Three protons and four neutrons in the 0f7/2 shell with a quadrupole force: bounds on the lowest T = 1/2 level

Three protons and four neutrons occupy one j = 7/2 orbit, a finite basis of 16 states. In MeV,
H = −n₀ − 0.81 n₁ − 0.47 n₂ − 0.05 n₃ + 0.33 n₄ + 0.52 n₅ + 0.33 n₆ − 0.47 n₇,
where n_J counts the pairs of angular momentum J = 0, …, 7 (isospin 1 for even J, 0 for odd). The pair energies are those of a pure quadrupole–quadrupole attraction, rounded. Bound E, the lowest of the 180 levels with isospin T = 1/2 and any total spin I.

Bounds are rounded outwards (lower ones down, upper ones up), and the certificate's collected terms down. Gaps and percentages come from the printed numbers.

⟨H⟩ depends only on the mean n_J ≥ 0, so minimizing it under any conditions that every state obeys bounds E from below. There are 7·6/2 = 21 pairs, so E ≥ 21·(−1) = −21. Written as a sum over pairs, T² fixes Y = n₀ + n₂ + n₄ + n₆ at T(T + 1)/2 + 3·7·5/8 = 27/2. These sum rules give −19.58, at n₀ = 27/2 and n₁ = 15/2.

The square of the rank-k multipole operator (k = 1, …, 7) can't be negative. Recoupled into pairs, it is G_k = 7 + 2 Σ R_k(J) n_J ≥ 0, with R_k(J) = −8(−1)^J{7/2 7/2 J; 7/2 7/2 k} (a 6j symbol). The isovector one (k ≥ 1) is G′_k = 21 + 2 (Σ_(J even) − 3 Σ_(J odd)) R_k(J) n_J ≥ 0. The SO(5) quasi-spin Casimir gives n₀ = [(7 − v)(15 − v)/4 + t(t + 1) − 3/4]/8 at seniority v and reduced isospin t. State counting allows (v, t) = (1, 1/2), (3, 3/2), (3, 1/2), (5, 3/2), (5, 1/2) and (7, 1/2), with n₀ = 21/8, 15/8, 3/2, 1, 5/8 and 0, so n₀ ≤ 21/8.

Of these 15 inequalities the minimum violates seven. Each step imposes the violated one that raises the bound most. Only the closest runners-up are named, and bounds come from the unrounded minima.
1. G₃ = 7 − (462 n₀ + 286 n₁ + 22 n₂ − 186 n₃ − 202 n₄ + 6 n₅ + 238 n₆ − 98 n₇)/231 is −205/7 there. Imposing G₃ ≥ 0 gives E ≥ −12.35, at n₀ = 411/88, n₂ = 777/88 and n₇ = 15/2. In its place, G₁ (which was −34) would give −12.87, n₀ ≤ 21/8 would give −13.82 and G′₇ (which was −41) would give −14.05.
2. G₁ = 7 − (126 n₀ + 118 n₁ + 102 n₂ + 78 n₃ + 46 n₄ + 6 n₅ − 42 n₆ − 98 n₇)/63 is −4.97 there. Imposing G₁ ≥ 0 gives E ≥ −10.22, at n₀ ≈ 3.68, n₂ ≈ 7.81, n₆ ≈ 2.01 and n₇ = 15/2. In its place, G₇ (which was −11) would give −11.83, G′₁ (which was −38) would give −11.92 and n₀ ≤ 21/8 would give −12.06.
3. G′₁ = 21 − (126 n₀ − 354 n₁ + 102 n₂ − 234 n₃ + 46 n₄ − 18 n₅ − 42 n₆ + 294 n₇)/63 is −32.7 there. Imposing G′₁ ≥ 0 gives E ≥ −6.77, at n₀ ≈ 0.1409, n₁ ≈ 2.382, n₂ ≈ 8.367, n₆ ≈ 4.992 and n₇ ≈ 5.118. In its place, G₇ (which was −7.7) would give −7.64.
4. G₆ = 7 + (858 n₀ − 286 n₁ − 286 n₂ + 442 n₃ − 286 n₄ + 106 n₅ − 22 n₆ + 2 n₇)/429 is −0.116 there. Imposing G₆ ≥ 0 gives E ≥ −6.75, at n₀ ≈ 0.166, n₁ ≈ 2.36, n₂ ≈ 8.34, n₃ ≈ 0.0297, n₆ ≈ 5.00 and n₇ ≈ 5.11. In its place, G′₂ (which was −0.14) would give −6.76.
Now all 15 hold. For a certificate, subtract the conditions with rounded multipliers, collect terms, and give all 21 pairs the lowest coefficient:
H ≥ H − 0.3174 G₃ − 0.3229 G₁ − 0.1319 G′₁ − 0.09295 G₆ − 0.8502 (Y − 27/2)
≥ 3.5750 − 0.4917 n₀ − 0.4915 n₁ − 0.4917 n₂ − 0.4915 n₃ − 0.4038 n₄ + 0.4983 n₅ − 0.4917 n₆ − 0.4919 n₇
≥ 3.5750 − 21·0.4919 ≥ −6.76. The unrounded certificate, which isn't printed, proves the stronger −6.75.
Leaving out one group at a time, the linear program falls to −9.42 without the odd-rank G_k, to −7.64 without the G′_k and to −6.76 without the even-rank G_k, and can spare seniority.

Trial states in this sector bound E from above. The one of seniority 1, with n_J ≈ 2.63, 0.63, 2.01, 1.46, 3.63, 2.29, 5.24, 3.13, gives E ≤ −1.50. The best T = 1/2 vector in 313 determinants (20 ms), with n_J ≈ 1.58, 1.12, 4.12, 1.38, 3.01, 0.96, 4.80, 4.04, gives E ≤ −3.31. The best vector's excess of 3.45 MeV over −6.76 comes from the certificate's terms (multiplier times value in the unrounded state), led by 0.9902·0.961 for n₅ (28%), 0.3174·2.55 for G₃ (23%), 0.1319·5.06 for G′₁ (19%), 0.09295·6.09 for G₆ (16%) and 0.0881·3.01 for n₄ (8%).

For O of the form a†a†a† (T1) or a†a†a (T2), the three-body terms of O†O + OO† ≥ 0 cancel, which leaves 37 matrix conditions on the n_J, of size ≤ 8. Step 4 violates 25, above all T2 at rank 9/2 and isospin 1/2. That one implies 96 n₀ − 2 n₁ − 26 n₂ + 128 n₃ + 4 n₄ + 79 n₅ + 7 n₆ − 33 n₇ ≥ 0, where step 4 has −335, and this cut alone gives −6.25. With all 37, a minimum (uncertified) has n_J ≈ 2.12, 1.26, 3.98, 1.33, 2.70, 0.66, 4.70, 4.24.
conditions | E ≥ | gap | time
sum rules | −19.58 | 375% | <1 ms
linear program | −6.75 | 79% | 2 ms
+ T1 | −5.00 | 39% | 30 ms
+ T2 | −4.29 | 23% | 60 ms
Gaps to the upper bound are shares of the 4.34 MeV of binding below 1.03, the mean energy of all T = 1/2 states. So −4.29 ≤ E ≤ −3.31 MeV, with the lower bound from the T2 row, whose own certificate isn't printed.

With three protons, other numbers of neutrons and the least isospin that each allows, the two lower bounds and the upper one are:
neutrons | levels | linear program | + T1, T2 | E ≤
2 | 82 | −4.96 | −4.19 | −3.40
3 | 90 | −6.18 | −4.53 | −3.25
4 | 180 | −6.75 | −4.29 | −3.31
5 | 184 | −6.40 | −3.41 | −2.02
6 | 111 | −4.46 | −2.23 | −1.01
The second difference E(3) + E(5) − 2E(4) is therefore between −1.32 and 3.31 MeV. Its sign is left open.